Spectral gap of a quantum graph with 14 vertices and 17 wires

The wires are AD, BC, BD, CE, CK, DI, GM of length 1; EG, FH, IJ of length 2; AB, AJ, EF, FL, GI, HJ, HN of length 3. The Hamiltonian is −d²/dx², with ψ continuous and outgoing slopes that add up to zero at each vertex, so λ₁ = 0. Bound the gap λ₂. Then enclose the next levels.

Bounds are rounded outwards (lower ones down, upper ones up). Percentages and ratios come from the printed bounds.

Cutting CK, FL, GM or HN disconnects the graph, so rearrangement compares it only with an interval of the same length 34 (Nicaise): λ₂ ≥ π²/1156 ≥ 0.00853.

From above, take ψ linear on each wire, with A = −5, B = −5, C = −4, D = −5, E = −2, F = 7, G = −4, H = 7, I = −4, J = −2, K = −4, L = 10, M = −4, N = 10.

wire | ℓ | ∫ψ′² | ∫ψ | ∫ψ²
AB | 3 | 0 | −15 | 75
AD | 1 | 0 | −5 | 25
AJ | 3 | 3 | −21/2 | 39
BC | 1 | 1 | −9/2 | 61/3
BD | 1 | 0 | −5 | 25
CE | 1 | 4 | −3 | 28/3
CK | 1 | 0 | −4 | 16
DI | 1 | 1 | −9/2 | 61/3
EF | 3 | 27 | 15/2 | 39
EG | 2 | 2 | −6 | 56/3
FH | 2 | 0 | 14 | 98
FL | 3 | 3 | 51/2 | 219
GI | 3 | 0 | −12 | 48
GM | 1 | 0 | −4 | 16
HJ | 3 | 27 | 15/2 | 39
HN | 3 | 3 | 51/2 | 219
IJ | 2 | 2 | −6 | 56/3
all | 34 | 73 | 1/2 | 2836/3

With its mean removed, λ₂ ≤ 73/(2836/3 − (1/2)²/34) = 29784/385693 ≤ 0.07723.

On all such functions, ∫ψ′² − 0.075∫ψ² has the diagonal (1.492, 2.208, 2.925, 2.925, 1.683, 0.9667, 1.683, 0.9667, 1.683, 0.9667, 0.975, 0.2583, 0.975, 0.2583) and the off-diagonals −1.0125 for ℓ = 1, −0.525 for ℓ = 2 and −0.3708 for ℓ = 3. Of its pivots 1.49, 2.12, 2.44, 1.33, 1.22, 0.854, 1.43, 0.637, 0.722, −0.413, 0.933, 0.097, 0.411, 0.012, one is negative, so these functions' gap exceeds 0.075. The rest of a general ψ vanishes at the vertices, adds its energy without a cross term, and costs at least π²/9. By Cauchy–Schwarz, 1/λ₂ ≤ 1/0.075 + 9/π², so λ₂ ≥ 0.07019. Dividing the wires into equal elements, the same two arguments give:

length | nodes | lower | upper | width/upper | time
1 | 31 | 0.07301 | 0.07357 | 0.76% | 2 ms
1/2 | 65 | 0.07309 | 0.07323 | 0.19% | 3 ms
1/4 | 133 | 0.073109 | 0.073143 | 0.046% | 9 ms
1/8 | 269 | 0.0731135 | 0.0731221 | 0.012% | 40 ms

On a wire of length ℓ, a solution of energy k² is fixed by its end values, which allows an exact count. The number of levels below k² is Σ⌊kℓ/π⌋ plus the number of negative Gaussian pivots of the vertex matrix with diagonal Σ cot kℓ and off-diagonals −1/sin kℓ.

Here every kℓ is below π, so only the pivots count.

k | pivots, A to N | count
0.27039 | 5.51, 7.82, 9.03, 4.92, 4.50, 3.14, 5.27, 2.34, 2.65, −1.62, 3.35, 0.341, 1.50, 0.00016 | 1
0.2704 | 5.51, 7.82, 9.03, 4.92, 4.50, 3.14, 5.27, 2.34, 2.65, −1.63, 3.35, 0.341, 1.49, −4.1×10⁻⁵ | 2

The count alone gives 0.0731107 ≤ λ₂ ≤ 0.0731162, and its lower bound is 8.6 times the first one. The elements' best lower bound is sharper, so in all 0.0731135 ≤ λ₂ ≤ 0.0731162.

The same count encloses the next levels, here beside Friedlander's lower bound (nπ/68)² and the levels ((n − 1)π/34)² of an interval, which are no bound in general.

n | Friedlander | interval | lower | upper
3 | 0.0192 | 0.0342 | 0.1351 | 0.1353
4 | 0.0341 | 0.0768 | 0.2060 | 0.2061
5 | 0.0533 | 0.137 | 0.2954 | 0.2955
6 | 0.0768 | 0.213 | 0.4187 | 0.4188
7 | 0.104 | 0.307 | 0.6621 | 0.6622
8 | 0.136 | 0.418 | 0.7002 | 0.7004
9 | 0.172 | 0.546 | 0.7260 | 0.7261
10 | 0.213 | 0.692 | 1.156 | 1.157
11 | 0.258 | 0.854 | 1.328 | 1.329
12 | 0.307 | 1.03 | 1.510 | 1.511